A ground-state mean from energy bounds: the Ising model in a tilted field on a triangle

Each site has a spin ½ with Pauli matrices X, Y, Z, and a string is a product of these. Enclose ⟨O⟩ in any ground state, for
  (a) H = −Z₁Z₂ − Z₁Z₃ − Z₂Z₃ − 2X₁ − 2X₂ − 2X₃ − Z₁ − Z₂ − Z₃
    O = Z₁Z₂ + Z₁Z₃ + Z₂Z₃
  (b) H = −3Z₁Z₂ − 3Z₁Z₃ − 3Z₂Z₃ − X₁ − 3X₂ − 3X₃ − Z₁ − Z₂ − Z₃
    O = Z₁Z₂ + Z₁Z₃ + Z₂Z₃
  (c) H = −Z₁Z₂ − Z₁Z₃ − Z₂Z₃ − 4X₁ − 4X₂ − 4X₃ − 2Z₁ − 2Z₂ − 2Z₃
    O = Z₁

Bounds are rounded outwards (lower ones down, upper ones up). Percentages come from the rounded numbers as printed.

(a) For an upper bound, take the state (unnormalized, with Z = 1 on ↑):
  6|↑↑↑⟩ + 2|↑↑↓⟩ + 2|↑↓↑⟩ + |↑↓↓⟩ + 2|↓↑↑⟩ + |↓↑↓⟩ + |↓↓↑⟩ + |↓↓↓⟩ on sites 1, 2 and 3, with ⟨X₁⟩ = ⟨X₂⟩ = ⟨X₃⟩ = 17/26, ⟨Z₁⟩ = ⟨Z₂⟩ = ⟨Z₃⟩ = 19/26, ⟨Z₁Z₂⟩ = ⟨Z₁Z₃⟩ = ⟨Z₂Z₃⟩ = 8/13
This gives ⟨H⟩ = −8/13 − 8/13 − 8/13 − 2·(17/26) − 2·(17/26) − 2·(17/26) − 19/26 − 19/26 − 19/26 = −207/26 ≤ −7.9615.

If K = H + λO has ⟨K⟩ ≥ L in every state, then in a ground state λ⟨O⟩ is at least L minus the trial energy.

For λ = 1, K = −2X₁ − 2X₂ − 2X₃ − Z₁ − Z₂ − Z₃. On any set of mutually anticommuting strings P, Σ⟨P⟩² ≤ 1, because the operator Σ⟨P⟩P has the mean Σ⟨P⟩² and squares to that same number. These inequalities can be added with weights. The weighted sets
  1 × {X₁, Z₁}
  1 × {X₂, Z₂}
  1 × {X₃, Z₃}
add up to ⟨X₁⟩² + ⟨X₂⟩² + ⟨X₃⟩² + ⟨Z₁⟩² + ⟨Z₂⟩² + ⟨Z₃⟩² ≤ 3. By Cauchy–Schwarz, with each squared coupling divided by its coefficient in that sum,
  ⟨K⟩² ≤ 3·(4 + 4 + 4 + 1 + 1 + 1) = 45,
so ⟨O⟩ ≥ (−√45 + 7.9615) ≥ 1.253.

For λ = −2, K = −3Z₁Z₂ − 3Z₁Z₃ − 3Z₂Z₃ − 2X₁ − 2X₂ − 2X₃ − Z₁ − Z₂ − Z₃. The weighted sets
  1 × {X₁, Z₁}
  1 × {X₂, Z₂}
  3 × {Z₁Z₂, X₁}
  1 × {X₃, Z₃}
  3 × {Z₁Z₃, X₃}
  3 × {Z₂Z₃, X₂}
add up to 3⟨Z₁Z₂⟩² + 3⟨Z₁Z₃⟩² + 3⟨Z₂Z₃⟩² + 4⟨X₁⟩² + 4⟨X₂⟩² + 4⟨X₃⟩² + ⟨Z₁⟩² + ⟨Z₂⟩² + ⟨Z₃⟩² ≤ 12. By Cauchy–Schwarz,
  ⟨K⟩² ≤ 12·(9/3 + 9/3 + 9/3 + 4/4 + 4/4 + 4/4 + 1 + 1 + 1) = 180,
so ⟨O⟩ ≤ (√180 − 7.9615)/2 ≤ 2.728.

Hence 1.253 ≤ ⟨O⟩ ≤ 2.728, which is 25% of [−3, 3]. Numerically (uncertified) ⟨O⟩ ≈ 1.875.

(b) For an upper bound, take these blocks side by side:
  5|↑↑⟩ + |↑↓⟩ on sites 1 and 3, with ⟨X₁⟩ = 0, ⟨Z₁⟩ = 1, ⟨X₃⟩ = 5/13, ⟨Z₃⟩ = ⟨Z₁Z₃⟩ = 12/13
  5|↑⟩ + |↓⟩ on site 2, with ⟨X₂⟩ = 5/13, ⟨Z₂⟩ = 12/13
A term's mean is the product of its parts' means in the blocks. This gives ⟨H⟩ = −3·(12/13) − 3·(12/13) − 3·(12/13)·(12/13) − 3·(5/13) − 3·(5/13) − 1 − 12/13 − 12/13 = −2239/169 ≤ −13.2485.

For λ = 2, K = −Z₁Z₂ − Z₁Z₃ − Z₂Z₃ − X₁ − 3X₂ − 3X₃ − Z₁ − Z₂ − Z₃. The weighted sets
  2 × {X₁, Z₁}
  2 × {X₂, Z₂}
  2 × {Z₁Z₂, X₂}
  2 × {X₃, Z₃}
  2 × {Z₁Z₃, X₃}
  1 × {Z₂Z₃, X₂}
  1 × {Z₂Z₃, X₃}
add up to 2⟨Z₁Z₂⟩² + 2⟨Z₁Z₃⟩² + 2⟨Z₂Z₃⟩² + 2⟨X₁⟩² + 5⟨X₂⟩² + 5⟨X₃⟩² + 2⟨Z₁⟩² + 2⟨Z₂⟩² + 2⟨Z₃⟩² ≤ 12. By Cauchy–Schwarz,
  ⟨K⟩² ≤ 12·(1/2 + 1/2 + 1/2 + 1/2 + 9/5 + 9/5 + 1/2 + 1/2 + 1/2) = 426/5,
so ⟨O⟩ ≥ (−√(426/5) + 13.2485)/2 ≥ 2.009.

For λ = −4, K = −7Z₁Z₂ − 7Z₁Z₃ − 7Z₂Z₃ − X₁ − 3X₂ − 3X₃ − Z₁ − Z₂ − Z₃. The weighted sets
  1 × {X₁, Z₁}
  1 × {X₂, Z₂}
  2 × {Z₁Z₂, X₁}
  5 × {Z₁Z₂, X₂}
  1 × {X₃, Z₃}
  7 × {Z₁Z₃, X₃}
  5 × {Z₂Z₃, X₂}
  2 × {Z₂Z₃, X₃}
add up to 7⟨Z₁Z₂⟩² + 7⟨Z₁Z₃⟩² + 7⟨Z₂Z₃⟩² + 3⟨X₁⟩² + 11⟨X₂⟩² + 10⟨X₃⟩² + ⟨Z₁⟩² + ⟨Z₂⟩² + ⟨Z₃⟩² ≤ 24. By Cauchy–Schwarz,
  ⟨K⟩² ≤ 24·(49/7 + 49/7 + 49/7 + 1/3 + 9/11 + 9/10 + 1 + 1 + 1) = 34388/55,
so ⟨O⟩ ≤ (√(34388/55) − 13.2485)/4 ≤ 2.940.

Hence 2.009 ≤ ⟨O⟩ ≤ 2.940, which is 16% of [−3, 3]. Numerically ⟨O⟩ ≈ 2.624.

(c) For an upper bound, take these blocks side by side:
  2|↑⟩ + |↓⟩ on site 1, with ⟨X₁⟩ = 4/5, ⟨Z₁⟩ = 3/5
  2|↑⟩ + |↓⟩ on site 2, with ⟨X₂⟩ = 4/5, ⟨Z₂⟩ = 3/5
  2|↑⟩ + |↓⟩ on site 3, with ⟨X₃⟩ = 4/5, ⟨Z₃⟩ = 3/5
This gives ⟨H⟩ = −(3/5)·(3/5) − (3/5)·(3/5) − (3/5)·(3/5) − 4·(4/5) − 4·(4/5) − 4·(4/5) − 2·(3/5) − 2·(3/5) − 2·(3/5) = −14.28.

For λ = 2, K = −Z₁Z₂ − Z₁Z₃ − Z₂Z₃ − 4X₁ − 4X₂ − 4X₃ − 2Z₂ − 2Z₃. The weighted sets
  3 × {X₂, Z₂}
  2 × {Z₁Z₂, X₁}
  3 × {X₃, Z₃}
  2 × {Z₁Z₃, X₁}
  1 × {Z₂Z₃, X₂}
  1 × {Z₂Z₃, X₃}
add up to 2⟨Z₁Z₂⟩² + 2⟨Z₁Z₃⟩² + 2⟨Z₂Z₃⟩² + 4⟨X₁⟩² + 4⟨X₂⟩² + 4⟨X₃⟩² + 3⟨Z₂⟩² + 3⟨Z₃⟩² ≤ 12. By Cauchy–Schwarz,
  ⟨K⟩² ≤ 12·(1/2 + 1/2 + 1/2 + 16/4 + 16/4 + 16/4 + 4/3 + 4/3) = 194,
so ⟨O⟩ ≥ (−√194 + 14.28)/2 ≥ 0.175.

For λ = −4, K = −Z₁Z₂ − Z₁Z₃ − Z₂Z₃ − 4X₁ − 4X₂ − 4X₃ − 6Z₁ − 2Z₂ − 2Z₃. The weighted sets
  9 × {X₁, Z₁}
  4 × {X₂, Z₂}
  2 × {Z₁Z₂, X₂}
  4 × {X₃, Z₃}
  2 × {Z₁Z₃, X₃}
  1 × {Z₂Z₃, X₂}
  1 × {Z₂Z₃, X₃}
add up to 2⟨Z₁Z₂⟩² + 2⟨Z₁Z₃⟩² + 2⟨Z₂Z₃⟩² + 9⟨X₁⟩² + 7⟨X₂⟩² + 7⟨X₃⟩² + 9⟨Z₁⟩² + 4⟨Z₂⟩² + 4⟨Z₃⟩² ≤ 23. By Cauchy–Schwarz,
  ⟨K⟩² ≤ 23·(1/2 + 1/2 + 1/2 + 16/9 + 16/7 + 16/7 + 36/9 + 4/4 + 4/4) = 40135/126,
so ⟨O⟩ ≤ (√(40135/126) − 14.28)/4 ≤ 0.892.

Hence 0.175 ≤ ⟨O⟩ ≤ 0.892, which is 36% of [−1, 1]. Numerically ⟨O⟩ ≈ 0.615.